The ground-state spin of Ni₉ as a centred wheel with 8 spokes

All 9 sites are Ni²⁺ (s = 1). H = Σ J Sᵢ·Sⱼ over 16 bonds (model values, cm⁻¹):
J = 8 on 1–2, 1–8, 2–3, 3–4, 4–5, 5–6, 6–7, 7–8
J = −4 on 1–9, 2–9, 3–9, 4–9, 5–9, 6–9, 7–9, 8–9
Without diagonalizing, which total spin from 0 to 9 has the least energy E(S)? M is the total Sᶻ.

Bounds are rounded outwards (lower ones down, upper ones up) unless marked “about”. Differences and the percentage come from the printed bounds.

Lieb–Mattis fails on the loop 1–2–9–1, with its 1 antiferromagnetic bond. A best collinear state turns 2, 4, 6, 8 down and frustrates 2–9, 4–9, 6–9, 8–9, for an energy −96 + 2×16 = −64 and |M| = 1.

S(A) sums the spins on the sites A, and a ⊗ b → c gives the sizes of two spins and of their sum. In a coupled state Sᵢ acts as gᵢS(A) (projection theorem), with g = 1 at first. Joining A to B adds the energy K times the product S(A)·S(B), where K = Σ J gᵢgⱼ over the bonds between them:
  Align S(2,8) to 2: g = 1/2.
  Align S(5,7) to 2: g = 1/2.
  S₁ with S(2,8), 1 ⊗ 2 → 1: product (2 − 2 − 6)/2 = −3, K = 2×8×(1/2) = 8, energy −24; g scales by (2 − 3)/2 = −1/2 and 3/2.
  S(1,2,8) with S₄, 1 ⊗ 1 → 2: product (6 − 2 − 2)/2 = 1, K = 0, energy 0; g scales by 1/2 and 1/2.
  S(5,7) with S₆, 2 ⊗ 1 → 1: product (2 − 6 − 2)/2 = −3, K = 2×8×(1/2) = 8, energy −24; g scales by (6 − 3)/2 = 3/2 and −1/2.
  S(1,2,4,8) with S₃, 2 ⊗ 1 → 1: product (2 − 6 − 2)/2 = −3, K = 8×(3/8) + 8×(1/2) = 7, energy −21; g scales by (6 − 3)/2 = 3/2 and −1/2.
  S(1,2,3,4,8) with S(5,6,7), 1 ⊗ 1 → 0: product (0 − 2 − 2)/2 = −2, K = 8×(3/4)×(3/4) + 8×(9/16)×(3/4) = 7.875, energy −15.75.
So min E ≤ −2×24 − 21 − 15.75 = −84.75, with S = 1 carried by S₉. A matrix-product state certifies E(1) ≤ −90.695. Any sector with a lower bound above that is out.

Split H − 32M into solvable pieces, whose minima add up to a lower bound. M′ is a piece's own M:
  8 S₁·S₂ − 16M′ is least at 1 ⊗ 1 → 1: 8×(−1) − 16×1 = −24; likewise S₁·S₈, S₂·S₃, S₃·S₄, S₄·S₅, S₅·S₆, S₆·S₇ and S₇·S₈
  −4 S₁·S₉ is least at 1 ⊗ 1 → 2: 4×(−1) = −4; likewise S₂·S₉, S₃·S₉, S₄·S₉, S₅·S₉, S₆·S₉, S₇·S₉ and S₈·S₉
The pieces' fields total 2×16 = 32 on 1…8; 0 on 9. The field missing on single spins costs at most 32×1 = 32. The sum is −8×24 − 8×4 − 32 = −256, so at M = S, E(S) ≥ −256 + 32S. That reaches −90.695 at S ≈ 5.17, and excludes S ≥ 6.

A moment bound minimizes ⟨H⟩ requiring only ⟨O†O⟩ ≥ 0 for spin polynomials O of a given degree (at degree 3, scalars and vectors on connected sites), and that S² acts as S(S+1) in the moments used. Optimality adds two facts about a sector's lowest state: ⟨[H, Sᵢ·Sⱼ×Sₖ]⟩ = 0, and ⟨[O, [H, O]]⟩ ≥ 0 for O = Σ c Sᵢ·Sⱼ. Certified bounds on E(S) (costs are for S = 1), with a dash where one wasn't run:
S | multiplets | degree 1 (5 moments, <0.1 s) ≥ | degree 2 (64, <0.1 s) ≥ | + optimality (64, <0.1 s) ≥ | + degree 3 (309, 0.6 s) ≥ | trial ≤
0 | 232 | −116.001 | −79.452 | −79.126 | −78.191 | −77.947
1 | 603 | −128.001 | −91.593 | −91.283 | −90.862 | −90.695
2 | 750 | −131.713 | −91.453 | −91.128 | −90.395 | −89.947
3 | 672 | −131.192 | −86.880 | – | – | –
4 | 468 | −126.597 | −77.756 | – | – | –
5 | 258 | −117.968 | −64.156 | – | – | –
The spins not listed are already excluded.

Degree 1 removes none; degree 2 removes S = 0, 3, 4 and 5; optimality removes none; degree 3 removes S = 2. E(1) is enclosed to 0.167 cm⁻¹ (0.18% of 90.695). So the ground state has S = 1, as the collinear state suggests. The lowest level of another spin lies between −90.395 + 90.695 = 0.3 and −89.947 + 90.862 = 0.915 cm⁻¹ higher. In H − hM, no higher spin crosses before h = 0.3 cm⁻¹, about 0.32 T at g = 2 (0.9337 cm⁻¹ per tesla).

Uncertified mean ⟨Sᶻᵢ⟩ at M = S = 1 in the last relaxation (trial state in brackets): 0.00 (0.00) on {1…8}, 1.00 (1.00) on {9}.